29 particles with the Coulomb repulsion 1/r in a periodic 2D cell

29 identical classical particles lie in a periodic cell of area 29, which is a 1 : 3 rectangle. They and their images interact by v(r) = 1/r, in a uniform neutralizing background. Enclose e₀, the least value of the energy per particle e.

Bounds, including those on the frustration, are rounded outwards (lower ones down, upper ones up). Gaps come from the printed bounds.

The edges are 3.109, 9.327, and the wave exp(2πik·x) with indices (n₁ n₂) has k² = q/87, where q = 9n₁² + n₂². Take Ewald's split v = s + w with s = erfc(√π r)/r, and let a hat denote the Fourier transform. Then e = b + ½ Σ s(r) + ½ Σ m ŵ(k). The first sum is over a particle's partners and images, averaged over particles, and the second over k ≠ 0, with m = |Σ exp(2πik·x)|²/841. The constant is b = [−ŝ(0) − w(0)]/2 = −2. Both sums are nonnegative, and a particle's own images give 2.10×10⁻¹⁵, so e₀ ≥ −2.0000.

A Bravais lattice fits if its reciprocal basis has integer indices with determinant ±29. The best found are:
basis | q | first three r (partners) | ½ Σ s | ½ Σ m ŵ | e, at most
(2 −7) (3 4) | 85, 97 | 0.988 (2), 1.056 (2), 1.222 (2) | 0.02289 | 0.02289 | −1.95422
(3 1) (1 10) | 82, 109 | 0.971 (2), 1.119 (2), 1.16 (2) | 0.02305 | 0.02305 | −1.95390
(3 −2) (1 9) | 85, 90 | 0.988 (2), 1.017 (2), 1.343 (2) | 0.02468 | 0.02468 | −1.95064
(1 8) (3 −5) | 73, 106 | 0.916 (2), 1.104 (2), 1.326 (2) | 0.02953 | 0.02953 | −1.9409
The best of 304 numerical descents is lower by 0.00112. A particle's nearest partners average 0.28 at 0.96, 0.55 at 0.98, 0.48 at 1.00–1.02, 4.14 at 1.03–1.15, 0.14 at 1.17 and 0.14 at 1.24, and its verified energy gives e₀ ≤ −1.95534.

Following Delsarte and Yudin, move a function g(x) = Σ g_k cos(2πk·x)/29 from the first sum to the second. Both stay nonnegative if g lies below s summed over images and g_k ≥ −ŵ(k), and the bound rises by [g₀ − g(0)]/2. Linear programs find g, and Taylor bounds on boxes prove the inequality. Gaps are relative to the 0.0447 between b and the upper bound. Unused waves have g_k = 0, so their ½ Σ m ŵ is dropped, which is listed for the best trial on the same scale. The relaxed (dual) optimum can give an unused wave an impossible m ≤ −0.002, and the first with k² < 5.5 is named.
q up to | waves | lower bound | gap | dropped | violated | seconds
25 | 28 | −1.9945 | 88% | 50% | m(1 5) = −0.48 | 0.2
58 | 62 | −1.9844 | 65% | 48% | m(2 5) = −0.57 | 0.3
97 | 104 | −1.9779 | 50% | 20% | m(3 6) = −0.036 | 0.7
193 | 202 | −1.96019 | 11% | under 0.1% | m(0 14) = −0.18 | 0.7
292 | 308 | −1.95968 | 9.7% | under 0.1% | m(1 17) = −0.030 | 1.2
436 | 448 | −1.95963 | 9.6% | under 0.1% | m(0 21) = −0.074 | 1.6
So −1.95963 ≤ e₀ ≤ −1.95534.

Some waves of the best certificate, with m averaged over those related by symmetry (uncertified; 0 means zero within the solvers' tolerance):
indices | number | q | k | ŵ | ŵ + g_k | m, relaxed | m, trial
(0 1) | 2 | 1 | 0.107 | 7.35 | 7.36 | 0 | 4×10⁻⁶
(0 2) | 2 | 4 | 0.214 | 2.76 | 2.76 | 0 | 1×10⁻⁶
(0 3) | 2 | 9 | 0.322 | 1.31 | 1.30 | 0 | 2×10⁻⁷
(2 2) | 4 | 40 | 0.678 | 0.132 | 0.100 | 0 | 0.0017
(2 6) | 4 | 72 | 0.910 | 0.0248 | 0.0043 | 0 | 0.00083
(1 8) | 4 | 73 | 0.916 | 0.0237 | 0.00533 | 0 | 0.022
(0 9) | 2 | 81 | 0.965 | 0.0161 | 0 | 0.0092 | 0.13
(3 0) | 2 | 81 | 0.965 | 0.0161 | 5.8×10⁻⁵ | 0 | 6×10⁻⁶
(3 1) | 4 | 82 | 0.971 | 0.0154 | 0 | 0.051 | 0.0012
(2 7) | 4 | 85 | 0.988 | 0.0134 | 9.3×10⁻⁵ | 0 | 0.082
(3 2) | 4 | 85 | 0.988 | 0.0134 | 0 | 0.0090 | 0.018
(1 9) | 4 | 90 | 1.017 | 0.0106 | 0 | 0.078 | 0.0044
(3 3) | 4 | 90 | 1.017 | 0.0106 | 0 | 0.080 | 0.096
(3 4) | 4 | 97 | 1.056 | 0.00770 | 0 | 0.043 | 0.27
(0 10) | 2 | 100 | 1.072 | 0.00672 | 0 | 0.74 | 0.48
(2 8) | 4 | 100 | 1.072 | 0.00672 | 0 | 0.16 | 0.070
(3 5) | 4 | 106 | 1.104 | 0.00513 | 0 | 0.67 | 0.33
(1 10) | 4 | 109 | 1.119 | 0.00449 | 0 | 0.024 | 0.062
(2 9) | 4 | 117 | 1.160 | 0.00315 | 0 | 0.0032 | 0.012
(3 6) | 4 | 117 | 1.160 | 0.00315 | 0 | 0.021 | 0.053
(0 11) | 2 | 121 | 1.179 | 0.00264 | 0.0021 | 0 | 0.00035
Over all waves, and from unrounded values, the trial's ½ Σ (ŵ + g_k) m is 45% of the gap, with 8% from (2 2), and its pairs' s − g is the rest.

The infinite triangular crystal has e = −1.960516. This cell provably frustrates it, by between 0.00088 and 0.0052 per particle.